First hole band in a continuum model of twisted bilayer MoTe₂ at 1.5°

Take a moiré period of 13.4 nm and a mass of 0.6 mₑ, rounded so that a wave p = (h, j), in reciprocal vectors 60° apart, costs 19|p|² = 19(h² + hj + j²) meV. Summing over g = (1, 0), (−1, 1), (0, −1), and with illustrative couplings, one valley's holes see −16 Σ cos(g·r + 50°) in layer 1 and −16 Σ cos(g·r − 50°) in layer 2. Tunnelling out of layer 2 multiplies by −13 Σ exp(iq·r), over q = (−1/3, −1/3), (2/3, −1/3), (−1/3, 2/3). Bloch vector k has p = k + G + K in layer 1 and k + G − K in layer 2, with K = (1/3, 1/3). G is any reciprocal vector. With bands E₁(k) ≤ E₂(k) ≤ …, bound the first one's width W and the gap Δ = min E₂ − max E₁, and test whether the band is topological.

Bounds not marked as approximate are rounded outwards (lower ones down, upper ones up), scaled squared distances up and margins down. Percentages and bounds on W and Δ come from the printed numbers.

The potential is at least −30.9 and the tunnelling at most 39 in norm, so H ≥ 19|p|² − 69.9. Using that on the waves beyond a cutoff, in the Schur complement, gives a lower matrix to set against Ritz's. At Γ and ±K, combine each wave with its turns by 120°, which takes (1, 0) to (−1, 1), and by 240°, weighted by 1, ωᵐ and ω²ᵐ, with ω = exp(2πi/3). H conserves this rotation index m, and the waves with |p|² ≤ 1/3 give these small matrices:

k | m | layer: diagonal entry | size of coupling | lowest level ≤ | with more waves
Γ | 0 | 1: 19/3 − 16 cos 50° ≈ −3.951; 2: 19/3 − 16 cos 50° ≈ −3.951 | 26 | −29.951 | [−43.059, −43.058]
Γ | 1 | 1: 19/3 − 16 cos 170° ≈ 22.0903; 2: 19/3 − 16 cos 170° ≈ 22.0903 | 13 | 9.091 | [−19.369, −19.368]
Γ | 2 | 1: 19/3 − 16 cos 290° ≈ 0.86101; 2: 19/3 − 16 cos 290° ≈ 0.86101 | 13 | −12.138 | [−20.672, −20.671]
K | 0 | 1: 19/3 − 16 cos 50° ≈ −3.951; 2: 0 | 13√3 | −24.578 | [−43.168, −43.167]
K | 1 | 1: 19/3 − 16 cos 290° ≈ 0.86101 | – | 0.862 | [−19.244, −19.243]
K | 2 | 1: 19/3 − 16 cos 170° ≈ 22.0903 | – | 22.091 | [−18.804, −18.803]

Inversion with the layers swapped gives −K the levels of K, with the same m. In the whole zone |k| ≤ 1/√3, and one lower matrix serves for all levels below −18 if the omitted waves lie higher:

waves | omitted waves at least | upper − lower for E₁ and E₂ at the corners
24 | 19(√(13/3) − 1/√3)² − 69.9 ≈ −27 | no bound
42 | 19(√(19/3) − 1/√3)² − 69.9 ≈ 2 | up to about 4.2
72 | 19(√(31/3) − 1/√3)² − 69.9 ≈ 62 | up to about 0.036
108 | 19(√(49/3) − 1/√3)² − 69.9 ≈ 158 | up to about 0.00042
180 | 19(√(76/3) − 1/√3)² − 69.9 ≈ 307 | up to about 2.1×10⁻⁷

The symmetry k → −k, the rotations and a mirror with complex conjugation leave 1/12 of the zone, a triangle with corners Γ = (0, 0), M = (1/2, 0) and K = (1/3, 1/3). Cut it into cells, and let μ ≤ E₁ be the lower matrix's least eigenvalue. For any point c, μ − 19|k − c|² is concave in k, so its least value at the corners bounds the whole cell. With rounded entries, four triangles give E₁ ≥ −43.573:

corners | μ there | c | 19 × squared distance to c | least difference
Γ, (1/4, 0), (1/6, 1/6) | −43.059, −43.108, −43.120 | (0.09, 0.09) | 0.462, 0.367, 0.336 | −43.521
(1/6, 1/6), (1/3, 1/12), K | −43.120, −43.144, −43.168 | (0.26, 0.25) | 0.446, 0.398, 0.351 | −43.566
(1/4, 0), M, (1/6, 1/6) | −43.108, −43.156, −43.120 | (0.34, 0.08) | 0.413, 0.365, 0.429 | −43.549
(1/3, 1/12), M, K | −43.144, −43.156, −43.168 | (0.42, 0.17) | 0.429, 0.413, 0.381 | −43.573

From above, freeze each cell's lowest state at its centre. Its energy is convex in k, so the corners prove E₁ ≤ −42.601:

corners | frozen state's energy there
Γ, (1/4, 0), (1/12, 1/12) | −42.737, −42.791, −43.031
(1/12, 1/12), (1/4, 0), (1/6, 1/6) | −42.943, −42.971, −42.985
(1/6, 1/6), M, K | −42.606, −42.627, −42.649
(1/4, 0), M, (1/6, 1/6) | −42.933, −42.601, −42.807

E₂ is bounded from below like E₁, after adding to the lower matrix a large multiple of the projector on the centre's lowest state, which has rank one. Conversely, E₁ ≤ −43.16767 at K, E₁ ≥ −43.05883 at Γ and E₂ ≤ −20.67111 at Γ, so Δ ≤ 22.38772 and W ≥ 0.10884. The slack is the distance to that, as a share of it. Now bisect the worst cell repeatedly, each half keeping its parent's bound if that is better. Here the corner values and distances aren't rounded.

triangles, at most | min E₁ ≥ | max E₁ ≤ | min E₂ ≥ | W ≤ | slack | time
4 | −43.558 | −42.601 | −20.889 | 0.957 | 779% | 0.8 s
16 | −43.258 | −42.973 | −20.672 | 0.285 | 162% | 3.6 s
64 | −43.183 | −43.054 | −20.672 | 0.129 | 19% | 9.8 s
256 | −43.16776 | −43.05882 | −20.67117 | 0.10894 | 0.092% | 35 s

So 0.10884 ≤ W ≤ 0.10894 and 22.38765 ≤ Δ ≤ 22.38772 meV. The band is isolated, with Δ/W ≥ 205, and has m = 0, 0 and 0 at Γ, K and −K. Up to sign, their sum is the Chern number modulo 3, so that is a multiple of 3, perhaps zero.

As the phase varies from its 50°, these are the lowest state's m and the least margin by which it lies below the next:

phase | Γ | K | −K
10° | 0, by 28 | 0, by 29 | 0, by 29
40° | 0, by 25 | 0, by 26 | 0, by 26
70° | 0, by 13 | 0, by 16 | 0, by 16
100° | 2, by 3.8 | 0, by 3.1 | 0, by 3.1
130° | 2, by 5.1 | 0, by 1.2 | 0, by 1.2
160° | 2, by 6.4 | 0, by 2.3 | 0, by 2.3

So bands 1 and 2 touch at Γ between 70 and 100°.